Bound states of a waveguide junction with four leads

↑ · · ·
A B · ·
· C · ↑
D E F G
↓ · · ↓

A to G are unit squares. Each arrow continues its row or column to infinity. With hard walls, bound the eigenvalues λₙ of −∇² below the continuum.

Bounds are rounded outwards (lower ones down, upper ones up). Gaps and binding energies come from the printed numbers.

The leads are 1 wide, so the continuum's edge is π² = 9.869604. Cutting off the leads and separating these pieces, with Neumann conditions on all sides that aren't entirely wall, can only lower any level that lies below the edge:

piece | size | hard on | levels/π²
AB | 2×1 | left, right | (1/2)² + 0 = 1/4; too high: 1 + 0 = 1
C | 1×1 | left, right | too high: 1 + 0 = 1
D | 1×1 | left, top | (1/2)² + (1/2)² = 1/2; too high: (1/2)² + (3/2)² = 5/2
E | 1×1 | bottom | 0 + (1/2)² = 1/4; too high: 1 + (1/2)² = 5/4
F | 1×1 | bottom, top | too high: 0 + 1 = 1
G | 1×1 | right | (1/2)² + 0 = 1/4; too high: (1/2)² + 1 = 5/4

With four values below 1, at most four levels lie there. Hard walls around DEFG give 17/16, too high to show binding.

Cut each lead off. A hard wall at the cut raises the levels. A Robin wall with the coefficient κ = √(t − ε), where t is that lead's threshold, can only lower any level that lies below the energy ε. With ε at the edge, finite elements (Lehmann–Goerisch from below, Ritz from above) bracket the count:

lead kept, in widths | Robin levels ≥ | hard levels ≤ | count | time
0 | 6.135, 7.161, 7.755, 10.13 | 7.954, 9.709, 11.75 | 2 to 3 | 0.5 s
1/2 | 7.359, 7.775, 8.408, 10.10 | 7.622, 8.633, 8.956, 11.57 | 3 | 0.3 s
3/2 | 7.499, 8.056, 8.601, 10.00 | 7.513, 8.112, 8.657, 10.53 | 3 | 0.4 s

Putting ε at each level gives the lower bounds below, and trial tails that decay at the rate κ give the upper ones. Binding is the edge minus the upper bound.

n | κ | lower | upper | binding/edge | gap/binding
1 | 1.537 | 7.50625 | 7.50639 | 23.9% | 0.0059%
2 | 1.336 | 8.08271 | 8.08289 | 18.1% | 0.010%
3 | 1.114 | 8.62802 | 8.62826 | 12.6% | 0.019%

So exactly three levels lie below the edge. The maps give the trial probabilities in percent (uncertified), with the sign of ψ, or ± where both signs matter.

n = 1, with 6% in the leads:
 1  2  ·  ·
 · 11  ·  ·
14 42 12 12

n = 2, with 21% in the leads:
 −2  −2   ·   ·
  ·  −4   ·   ·
 −5  −9  +9 +48

n = 3, with 15% in the leads:
+38 +33   ·   ·
  ·  +5   ·   ·
 −4  −4  <1  +1